A sum of squares for the transverse-field Ising model on a graph of seven sites and 13 bonds

Each site has a spin ½ with Pauli matrices X, Y, Z, and a string is a product of these. Enclose the lowest eigenvalue E₀ of
  (a) H = 3Z₁Z₂ + 3Z₁Z₃ + 3Z₁Z₄ + 3Z₁Z₅ + 3Z₂Z₃ + 3Z₂Z₅ + 3Z₂Z₆ + 3Z₃Z₄ + 3Z₃Z₆ + 3Z₄Z₅ + 3Z₄Z₆ + 3Z₅Z₆ + 3Z₆Z₇ − X₁ − X₂ − X₃ − X₄ − X₅ − X₆ − X₇
  (b) H = Z₁Z₂ + Z₁Z₃ + Z₁Z₄ + Z₁Z₅ + Z₂Z₃ + Z₂Z₅ + Z₂Z₆ + Z₃Z₄ + Z₃Z₆ + Z₄Z₅ + Z₄Z₆ + Z₅Z₆ + Z₆Z₇ − 2X₁ − 2X₂ − 2X₃ − 2X₄ − 2X₅ − 2X₆ − 2X₇

Bounds are rounded outwards (lower ones down, upper ones up). Unless stated otherwise, percentages come from the rounded numbers as printed.

(a) Giving each term its own lowest eigenvalue, E₀ ≥ −46. The aim is to write the energy as a constant plus squares A†A, whose means cannot be negative. H is unchanged by the site permutations (2 3 4 5) and (2 4). Average the ground state over the group that these generate, and write ≃ between operators that then have equal means. Then H ≃ 12Z₁Z₂ + 12Z₂Z₃ + 12Z₂Z₆ + 3Z₆Z₇ − X₁ − 4X₂ − X₆ − X₇. In A†A, two strings with real coefficients leave a cross term only if they commute, and a relative factor i reverses that. Take
  A₁ = 7 + 4Z₁Z₂ + 5Z₁Z₃ + 5Z₂Z₃ − 3X₃ + 2iY₃Z₆
    A₁†A₁ = 128 + 106Z₁Z₂ + 110Z₁Z₃ + 110Z₂Z₃ − 42X₃ − 24Z₁Z₂X₃ + 20Z₁X₃Z₆ + 20Z₂X₃Z₆ + 12Z₃Z₆ ≃ 128 + 216Z₁Z₂ + 110Z₂Z₃ − 42X₂ − 24Z₁Z₂X₃ + 20Z₁X₂Z₆ + 20Z₂X₃Z₆ + 12Z₂Z₆
  A₂ = 11 + 12Z₄Z₅ + 10Z₄Z₆ + 8Z₅Z₆ − 5iZ₄Y₅
    A₂†A₂ = 454 + 424Z₄Z₅ + 412Z₄Z₆ + 416Z₅Z₆ − 120X₅ − 80Z₄X₅Z₆ ≃ 454 + 424Z₂Z₃ + 828Z₂Z₆ − 120X₂ − 80Z₂X₃Z₆
  A₃ = 6Z₁Z₄ + 3X₃ − 3iY₁Z₄ + iY₄Z₅ − 3iY₄Z₆
    A₃†A₃ = 64 + 36Z₁X₃Z₄ − 36X₁ + 12Z₁X₄Z₅ − 36Z₁X₄Z₆ − 6Z₅Z₆ ≃ 64 + 48Z₁Z₂X₃ − 36X₁ − 36Z₁X₂Z₆ − 6Z₂Z₆
  A₄ = 4 + 3Z₆Z₇ − X₆ − X₇
    A₄² = 27 + 24Z₆Z₇ − 8X₆ − 8X₇ + 2X₆X₇
Let W = 4A₁†A₁ + A₂†A₂ + 2A₃†A₃ + 9A₄², and compare it with the energy term by term:
operator | coefficient in W | in 72H
Z₁Z₂ | 4·216 = 864 | 864
Z₂Z₃ | 4·110 + 424 = 864 | 864
Z₂Z₆ | 4·12 + 828 + 2·(−6) = 864 | 864
Z₆Z₇ | 9·24 = 216 | 216
X₁ | 2·(−36) = −72 | −72
X₂ | 4·(−42) − 120 = −288 | −288
X₆ | 9·(−8) = −72 | −72
X₇ | 9·(−8) = −72 | −72
Z₁Z₂X₃ | 4·(−24) + 2·48 = 0 | 0
Z₁X₂Z₆ | 4·20 + 2·(−36) = 8 | 0
Z₂X₃Z₆ | 4·20 − 80 = 0 | 0
X₆X₇ | 9·2 = 18 | 0
1 | 4·128 + 454 + 2·64 + 9·27 = 1337 | 0
So 72H ≃ W − 1337 − 8Z₁X₂Z₆ − 18X₆X₇. As ⟨W⟩ ≥ 0 and no string's mean exceeds 1 in size, E₀ ≥ (−1337 − 8 − 18)/72 = −1363/72 ≥ −18.9306.

For an upper bound, take these blocks side by side (unnormalized, with Z = 1 on ↑):
  |↓⟩ on site 1, with ⟨X₁⟩ = 0, ⟨Z₁⟩ = −1
  5|↑↑⟩ + |↑↓⟩ + 4|↓↑⟩ on sites 2 and 3, with ⟨X₂⟩ = ⟨Z₃⟩ = 20/21, ⟨Z₂⟩ = ⟨X₃⟩ = 5/21, ⟨Z₂Z₃⟩ = 4/21
  5|↑↑⟩ + |↑↓⟩ + 4|↓↑⟩ on sites 4 and 5, with ⟨X₄⟩ = ⟨Z₅⟩ = 20/21, ⟨Z₄⟩ = ⟨X₅⟩ = 5/21, ⟨Z₄Z₅⟩ = 4/21
  5|↓↑⟩ + |↓↓⟩ on sites 6 and 7, with ⟨X₆⟩ = 0, ⟨Z₆⟩ = −1, ⟨X₇⟩ = 5/13, ⟨Z₆Z₇⟩ = −12/13
A term's mean is the product of its parts' means in the blocks. This gives ⟨H⟩ = 3·(−1)·(5/21) + 3·(−1)·(20/21) + 3·(−1)·(5/21) + 3·(−1)·(20/21) + 3·(4/21) + 3·(5/21)·(20/21) + 3·(5/21)·(−1) + 3·(20/21)·(5/21) + 3·(20/21)·(−1) + 3·(4/21) + 3·(5/21)·(−1) + 3·(20/21)·(−1) + 3·(−12/13) − 20/21 − 5/21 − 20/21 − 5/21 − 5/13 ≤ −17.3171.

Hence −18.9306 ≤ E₀ ≤ −17.3171, a gap of 9.3% of the trial energy's depth below the spectrum's mean (at 0). Numerically (uncertified) E₀ ≈ −18.0952, so the lower bound has 52% of the slack. Of the unrounded lower bound's slack in the ground state, in shares rounded to add up, the squares in turn hold 25%, 20%, 19%, 12%, and the leftover terms 24%.

(b) Term by term, E₀ ≥ −27. Average as before. Then H ≃ 4Z₁Z₂ + 4Z₂Z₃ + 4Z₂Z₆ + Z₆Z₇ − 2X₁ − 8X₂ − 2X₆ − 2X₇. Take
  A₁ = 3 − 4X₆ + iZ₂Y₆ + iZ₃Y₆ + iZ₄Y₆ + iZ₅Y₆ + iZ₆Y₇
    A₁†A₁ = 30 − 24X₆ + 8Z₂Z₆ + 8Z₃Z₆ + 8Z₄Z₆ + 8Z₅Z₆ − 8Y₆Y₇ + 2Z₂Z₃ + 2Z₂Z₄ + 2Z₂Z₅ + 2Z₃Z₄ + 2Z₃Z₅ + 2Z₄Z₅ ≃ 30 − 24X₆ + 32Z₂Z₆ − 8Y₆Y₇ + 8Z₂Z₃ + 4Z₂Z₄
  A₂ = 11 + 3Z₁Z₄ + 3Z₃Z₄ + 2Z₄Z₅ + 2Z₄Z₆ − 10X₄ − Z₂Z₄
    A₂² = 248 + 66Z₁Z₄ + 66Z₃Z₄ + 44Z₄Z₅ + 44Z₄Z₆ − 220X₄ − 22Z₂Z₄ + 18Z₁Z₃ + 12Z₁Z₅ + 12Z₁Z₆ − 6Z₁Z₂ + 12Z₃Z₅ + 12Z₃Z₆ − 6Z₂Z₃ + 8Z₅Z₆ − 4Z₂Z₅ − 4Z₂Z₆ ≃ 248 + 90Z₁Z₂ + 100Z₂Z₃ + 60Z₂Z₆ − 220X₂ − 10Z₂Z₄ + 12Z₁Z₆
  A₃ = 5 + Z₁Z₂ + Z₁Z₃ + Z₁Z₅ − 5X₁ − Z₁Z₆
    A₃² = 54 + 10Z₁Z₂ + 10Z₁Z₃ + 10Z₁Z₅ − 50X₁ − 10Z₁Z₆ + 2Z₂Z₃ + 2Z₂Z₅ − 2Z₂Z₆ + 2Z₃Z₅ − 2Z₃Z₆ − 2Z₅Z₆ ≃ 54 + 30Z₁Z₂ − 50X₁ − 10Z₁Z₆ + 4Z₂Z₃ − 6Z₂Z₆ + 2Z₂Z₄
  A₄ = 5 + 3Z₆Z₇ − 4X₇ − 2iY₆Z₇
    A₄†A₄ = 54 + 30Z₆Z₇ − 40X₇ − 12X₆ + 16Y₆Y₇
Let W = 2A₁†A₁ + A₂² + A₃² + A₄†A₄:
operator | in W | in 30H
Z₁Z₂ | 90 + 30 = 120 | 120
Z₂Z₃ | 2·8 + 100 + 4 = 120 | 120
Z₂Z₆ | 2·32 + 60 − 6 = 118 | 120
Z₆Z₇ | 30 | 30
X₁ | −50 | −60
X₂ | −220 | −240
X₆ | 2·(−24) − 12 = −60 | −60
X₇ | −40 | −60
Y₆Y₇ | 2·(−8) + 16 = 0 | 0
Z₂Z₄ | 2·4 − 10 + 2 = 0 | 0
Z₁Z₆ | 12 − 10 = 2 | 0
1 | 2·30 + 248 + 54 + 54 = 416 | 0
So 30H ≃ W − 416 + 2Z₂Z₆ − 10X₁ − 20X₂ − 20X₇ − 2Z₁Z₆. Thus E₀ ≥ (−416 − 2 − 10 − 20 − 20 − 2)/30 = −47/3 ≥ −15.6667.

For an upper bound, take these blocks side by side:
  2|↑↑↑⟩ + 3|↑↑↓⟩ + 3|↑↓↑⟩ + 3|↑↓↓⟩ + 3|↓↑↑⟩ + 3|↓↑↓⟩ + 3|↓↓↑⟩ + 2|↓↓↓⟩ on sites 1, 2 and 3, with ⟨X₁⟩ = ⟨X₂⟩ = ⟨X₃⟩ = 30/31, ⟨Z₁⟩ = ⟨Z₂⟩ = ⟨Z₃⟩ = 0, ⟨Z₁Z₂⟩ = ⟨Z₁Z₃⟩ = ⟨Z₂Z₃⟩ = −5/31
  2|↑↑↑⟩ + 3|↑↑↓⟩ + 3|↑↓↑⟩ + 3|↑↓↓⟩ + 3|↓↑↑⟩ + 3|↓↑↓⟩ + 3|↓↓↑⟩ + 2|↓↓↓⟩ on sites 4, 5 and 6, with ⟨X₄⟩ = ⟨X₅⟩ = ⟨X₆⟩ = 30/31, ⟨Z₄⟩ = ⟨Z₅⟩ = ⟨Z₆⟩ = 0, ⟨Z₄Z₅⟩ = ⟨Z₄Z₆⟩ = ⟨Z₅Z₆⟩ = −5/31
  |↑⟩ + |↓⟩ on site 7, with ⟨X₇⟩ = 1, ⟨Z₇⟩ = 0
This gives ⟨H⟩ = −5/31 − 5/31 − 5/31 − 5/31 − 5/31 − 5/31 − 2·(30/31) − 2·(30/31) − 2·(30/31) − 2·(30/31) − 2·(30/31) − 2·(30/31) − 2 = −452/31 ≤ −14.5806.

Hence −15.6667 ≤ E₀ ≤ −14.5806, a gap of 7.4% of the trial energy's depth below the spectrum's mean (at 0). Numerically E₀ ≈ −15.2472, so the upper bound has 61% of the slack. The squares hold 11%, 23%, 12%, 4%, and the leftover terms 50%.